Ground-space overlaps and the gap of an AKLT chain with uniaxial anisotropy

On an infinite chain with the spin-1 states |+⟩, |0⟩, |−⟩, Ω has amplitudes ⋯A(s₁)A(s₂)⋯, where
A(+) = [[0,9], [0,0]]
A(0) = [[1,0], [0,−1]]
A(−) = [[0,0], [−1,0]]
In H = Σhᵢ, each h projects 2 adjacent sites on the kernel of their density matrix in Ω. Bound the bulk gap Δ.

All bounds are rounded outwards (lower ones down, upper ones up). Percentages come from the printed bounds.

The entries of A(s₁)A(s₂) give the 2-site states that occur in Ω:
(1,1): −9|+−⟩ + |00⟩
(1,2): −9|+0⟩ + 9|0+⟩
(2,1): |0−⟩ − |−0⟩
(2,2): |00⟩ − 9|−+⟩
They span 4 of 9 dimensions. Products of length 2 span all 2×2 matrices and 3 sites have exactly 4 zero-energy states. So on any longer stretch those differ only by their end indices, and Ω is the infinite chain's only one.

Lower bounds. Let εₘ be the least nonzero level of m consecutive terms with open ends. Terms more than 1 apart commute, so their products are ≥ 0, and ‖h‖ ≤ 1. Squaring the block and adding its translates, as Knabe did, then gives Δ ≥ (mεₘ − 1)/(m − 1), which no length below makes positive. Gosset and Mozgunov's weights j(m + 1 − j) on the terms give (28/27)(ε₆ − 3/28) at m = 6. A semidefinite program also finds a γ for which H² − γH splits into positive m-term pieces and positive distant products, so Δ ≥ γ.
m | largest matrix | εₘ ≥ | Gosset–Mozgunov | unknowns in the program | γ | seconds
2 | 7 | 1/2 | none | 5 | none | 0.02
3 | 19 | 0.3063 | 7/800 | 59 | 0.0230 | 0.07
4 | 51 | 0.2088 | 0.0104 | 525 | 0.024226 | 0.4
5 | 141 | 0.1540 | 0.0121 | 4407 | 0.024250 | 25
6 | 393 | 0.1202 | 0.0135 | – | not run | 0.5

The transfer map E(X) = ΣA(s)XA(s)ᵀ is [[1,81], [1,1]] on X₁₁,X₂₂ and −1 on X₁₂ (likewise transposed). From (x + 8)(x + 1)²(x − 10) = 0 its top eigenvalue is λ = 10, with left eigenvector L = diag(1, 9) and right R = diag(9, 1). The next in modulus is −8, so the correlation length is 4.48.

Inner products of n-site ground states are entries of Eⁿ, here block by block:
E²: [[82,162], [2,82]]; 1
E³: [[244,6804], [84,244]]; −1
E⁴: [[7048,26568], [328,7048]]; 1
They fix δ = ‖G_XY G_YZ − G_XYZ‖, where G projects on the zero-energy states of adjacent stretches X, Y, Z. Following Fannes, Nachtergaele and Werner, cover the chain by blocks XY of m terms, s = |X| = |Z| sites apart. Each is at least εₘ(1 − G), and those projectors add up to an operator with gap at least 1 − 2δ. Averaging over the s placements gives Δ ≥ (s/m)εₘ(1 − 2δ):
2+1+2 sites: δ ≤ 0.641, no bound
2+2+2 sites: δ ≤ 0.455, Δ ≥ (2/3)·0.3063·0.09 ≥ 0.0183
3+2+3 sites: δ ≤ 0.53, no bound
3+3+3 sites: δ ≤ 0.406, Δ ≥ (3/5)·0.1540·0.188 ≥ 0.0173
4+3+4 sites: δ ≤ 0.446, Δ ≥ (4/6)·0.1202·0.108 ≥ 0.00865
Nachtergaele's martingale method instead sorts an excitation by the leftmost site Z at which it leaves the ground space. If YZ has n sites and m terms, X is infinite and δ√n < 1, then Δ ≥ εₘ(1 − δ√n)²/m:
∞+2+1 sites: δ ≤ 0.448, δ√3 ≤ 0.776, Δ ≥ 1/2·0.224²/2 ≥ 0.0125
∞+3+1 sites: δ ≤ 0.337, δ√4 ≤ 0.674, Δ ≥ 0.3063·0.326²/3 ≥ 0.0108
∞+4+1 sites: δ ≤ 0.261, δ√5 ≤ 0.584, Δ ≥ 0.2088·0.416²/4 ≥ 0.00903
∞+5+1 sites: δ ≤ 0.204, δ√6 ≤ 0.5, Δ ≥ 0.1540·0.5²/5 ≥ 0.00770
∞+6+1 sites: δ ≤ 0.161, δ√7 ≤ 0.426, Δ ≥ 0.1202·0.574²/6 ≥ 0.00660

One site has density matrix [[9,0,0], [0,2,0], [0,0,9]]/20. A single mode Σₓe^(ikx)(Oₓ − ⟨O⟩)Ω is orthogonal to Ω, so Δ is at most its energy f/S, where f and S are the Fourier sums over all x of ⟨O₀†HOₓ⟩ and of the connected Cₓ = ⟨O₀†Oₓ⟩. Leaving out each O that repeats a bound:
O | ⟨O⟩ | C₀, C₁, C₂ | f | k | S | Δ ≤
Sᶻ | 0 | 9/10, −81/100, 81/125 | 909/8300 − (909/8300) cos k | π | 9 | 0.0244
|+⟩⟨+| | 9/20 | 99/400, −81/400, 81/500 | 0.05476 − (9/200) cos k | π | 909/400 | 0.0439
|+⟩⟨0| | 0 | 1/10, −9/200, 9/2000 | 839/8300 − (673/8300) cos k | π | 1/5 | 378/415
|+⟩⟨−| | 0 | 9/20, 0, 0 | 171/200 − (9/200) cos k | 0 | 9/20 | 9/5
|0⟩⟨+| | 0 | 9/20, −9/200, 9/2000 | 0.493 − (729/8300) cos k | π | 11/20 | 1.06
|0⟩⟨0| | 1/10 | 9/100, 0, 0 | 909/8300 − (117/1660) cos k | 0 | 9/100 | 36/83
Optimizing a plane wave of one tensor that replaces the A's on 1, 2, 3, 4, 5 sites (8, 24, 72, 216, 648 parameters, 3 s) gives Δ ≤ 101/4150, 0.024310, 0.024309, 0.024309, 0.024309 at k = π.

So 0.024250 ≤ Δ ≤ 0.024309, a width of 0.24% of the upper bound. Overlapping blocks reach 75% of the upper bound, and the martingale method 51%.